Stability against breakup of charges (−1, −1, −1, +2, +1) of masses (2, 1.5, 1.5, 1, 1)

Five point charges move in continuous three-dimensional space, with H = Σ pᵢ²/2mᵢ + Σᵢ<ⱼ qᵢqⱼ/rᵢⱼ and ħ = 1. Particles 1 to 5 have charges −1, −1, −1, +2, +1 and masses 2, 1.5, 1.5, 1, 1. E is the bottom of the spectrum, at zero total momentum, with identical particles symmetric in space. Labels such as 14 name groups of particles. Is there a bound state, and by how much?

All bounds are rounded outwards (lower ones down, upper ones up), with T and the required −V rounded up. Percentages come from the printed numbers and, except the first trial function's, are rounded down.

By the HVZ theorem the continuum starts at the lowest breakup into two fragments. A trial energy proves binding only against lower bounds on those. A fragment with no attraction counts as 0, and a pair with attraction −g/r and ν = 1/mᵢ + 1/mⱼ has −g²/(2ν). Triples are bounded below by a verified local energy (Barta) or by their pairs, and quadruples by a splitting into triples. Upper bounds come from Gaussians or from their own breakups. Rounded outwards:
14: g = 2, ν = 1.5, energy [−1.33334, −1.33333]
15: g = 1, ν = 1.5, energy [−0.33334, −0.33333]
24, 34: g = 2, ν = 5/3, energy −1.2
25, 35: g = 1, ν = 5/3, energy −0.3
124, 134: [−1.90733, −1.90434], at least 42% below its pair 14
125, 135: [−0.34054, −0.33828], at least 1.4% below its pair 15
145: [−1.33515, −1.33333], not shown to be below its pair 14
234: [−1.79328, −1.79054], at least 49% below its pair 24
235: [−0.31745, −0.31588], at least 5.2% below its pair 25
245, 345: [−1.20162, −1.20000], not shown to be below its pair 24
1234: [−2.08899, −1.96423]
1235: [−0.47153, −0.33828]
1245, 1345: [−1.96867, −1.90434]
2345: [−1.84910, −1.79054]

The breakups, up to symmetry, are:
fragments | their charges | energy
124 + 35 | 0, 0 | [−2.20733, −2.20434]
234 + 15 | 0, 0 | [−2.12662, −2.12387]
1234 + 5 | −1, +1 | [−2.08899, −1.96423]
1245 + 3 | +1, −1 | [−1.96867, −1.90434]
2345 + 1 | +1, −1 | [−1.84910, −1.79054]
235 + 14 | −1, +1 | [−1.65079, −1.64921]
125 + 34 | −1, +1 | [−1.54054, −1.53828]
145 + 23 | +2, −2 | [−1.33515, −1.33333]
245 + 13 | +2, −2 | [−1.20162, −1.20000]
1235 + 4 | −2, +2 | [−0.47153, −0.33828]
123 + 45 | −3, +3 | 0
The lowest is 124 + 35.

A first trial function is exp(−Σ aᵢⱼrᵢⱼ²), with a₁₄ = 0.0034, a₁₅ = 0.12, a₂₄ = a₃₄ = 0.28, a₂₅ = a₃₅ = 9.6×10⁻⁴ and the rest zero. Its kinetic energy is (3/2)Σaν ≈ (3/2)(0.0034 × 1.5 + 0.12 × 1.5 + 2 × 0.28 × 5/3 + 2 × 9.6×10⁻⁴ × 5/3) ≈ 1.682. Each ⟨1/r⟩ is √(8/(πΩ)), where Ω is the pair's resistance in a network of conductances aᵢⱼ: Ω₁₂ = Ω₁₃ = 191.6, Ω₁₄ = 189.3, Ω₁₅ = 8.249, Ω₂₃ = 7.118, Ω₂₄ = Ω₃₄ = 3.561, Ω₂₅ = Ω₃₅ = 193.8, Ω₄₅ = 191.6. The potential energy is 2 × 0.1153 − 2 × 0.1160 − 0.5556 + 0.5981 − 4 × 0.8456 − 2 × 0.1146 + 2 × 0.1153 ≈ −3.340. The total, about −1.658, is 25% short of −2.20733.

Sums of such Gaussians, symmetrized and with every aᵢⱼ locally optimized as a random search adds terms, under a growing cap on their widths, give in ball arithmetic the upper bounds U. Margins are relative, and rounded down.
Gaussians | U | margin below −2.20733 | below −2.20434 (no proof) | seconds
1 | −1.802 | −18.4% | −18.3% | 0.03
4 | −2.134 | −3.33% | −3.20% | 0.2
12 | −2.241 | 1.52% | 1.66% | 0.8
35 | −2.28323 | 3.43% | 3.57% | 2.2
100 | −2.29286 | 3.87% | 4.01% | 5.5
300 | −2.29482 | 3.96% | 4.10% | 27

U first passes −2.20733 with 12 Gaussians. The system is bound, by at least 0.0874. A separate splitting of H into triples gives E ≥ −2.7810, so the binding energy is at most 0.577.

In the last trial state (⟨1/r⟩ is rounded so as to raise the energy, and ⟨r⟩ is uncertified):
pairs | qᵢqⱼ | ⟨1/r⟩ | ⟨r⟩ | ⟨r⟩ of the pair alone
12, 13 | +1 | 0.57980 | 2.31 | –
14 | −2 | 1.0901 | 1.46 | 1.13
15 | −1 | 0.48938 | 2.90 | 2.25
23 | +1 | 0.50096 | 2.66 | –
24, 34 | −2 | 0.85200 | 1.92 | 1.25
25, 35 | −1 | 0.50568 | 2.83 | 2.50
45 | +2 | 0.41945 | 3.05 | –
Its potential energy is thus V ≤ −4.5894, and its kinetic energy is found to be T ≤ 0.69186/m₁ + 0.45450/m₂ + 0.45450/m₃ + 1.1328/m₄ + 0.21019/m₅. For other masses the same state, best dilated, gives E ≤ −V²/(4T). That proves binding if it's below each breakup whose fragments don't have opposite charges, since a 1/r tail binds any that do. For a fragment of three or more, lighter particles keep the lower bound, and ones f times as heavy at worst multiply it by f. For example:
change | T | E ≤ | those breakups ≥ | verdict
m₁ × 0.8 | 2.3815 | −2.2110 | −2.2074 (124 + 35) | bound
m₁ × 1.25 | 2.2258 | −2.3657 | −2.6842 (124 + 35) | undecided
m₂ × 0.8 | 2.3707 | −2.2211 | −2.2074 (124 + 35) | bound
m₂ × 1.25 | 2.2344 | −2.3566 | −2.6842 (124 + 35) | undecided
m₄ × 0.8 | 2.5782 | −2.0423 | −2.2074 (124 + 35) | undecided
m₄ × 1.25 | 2.0684 | −2.5457 | −2.6842 (124 + 35) | undecided
m₅ × 0.8 | 2.3475 | −2.2430 | −2.1682 (124 + 35) | bound
m₅ × 1.25 | 2.2529 | −2.3372 | −2.2483 (124 + 35) | bound
m₂ and m₃ × 0.8 | 2.4465 | −2.1523 | −2.1801 (124 + 35) | undecided
m₂ and m₃ × 1.25 | 2.1738 | −2.4223 | −2.7103 (124 + 35) | undecided
At the original masses it's enough that −V ≥ 4.5015 > √(4 × 2.2950 × 2.20733). The repulsions add up to at most 2.500 and can only raise thresholds, so they could all be 3.5% stronger.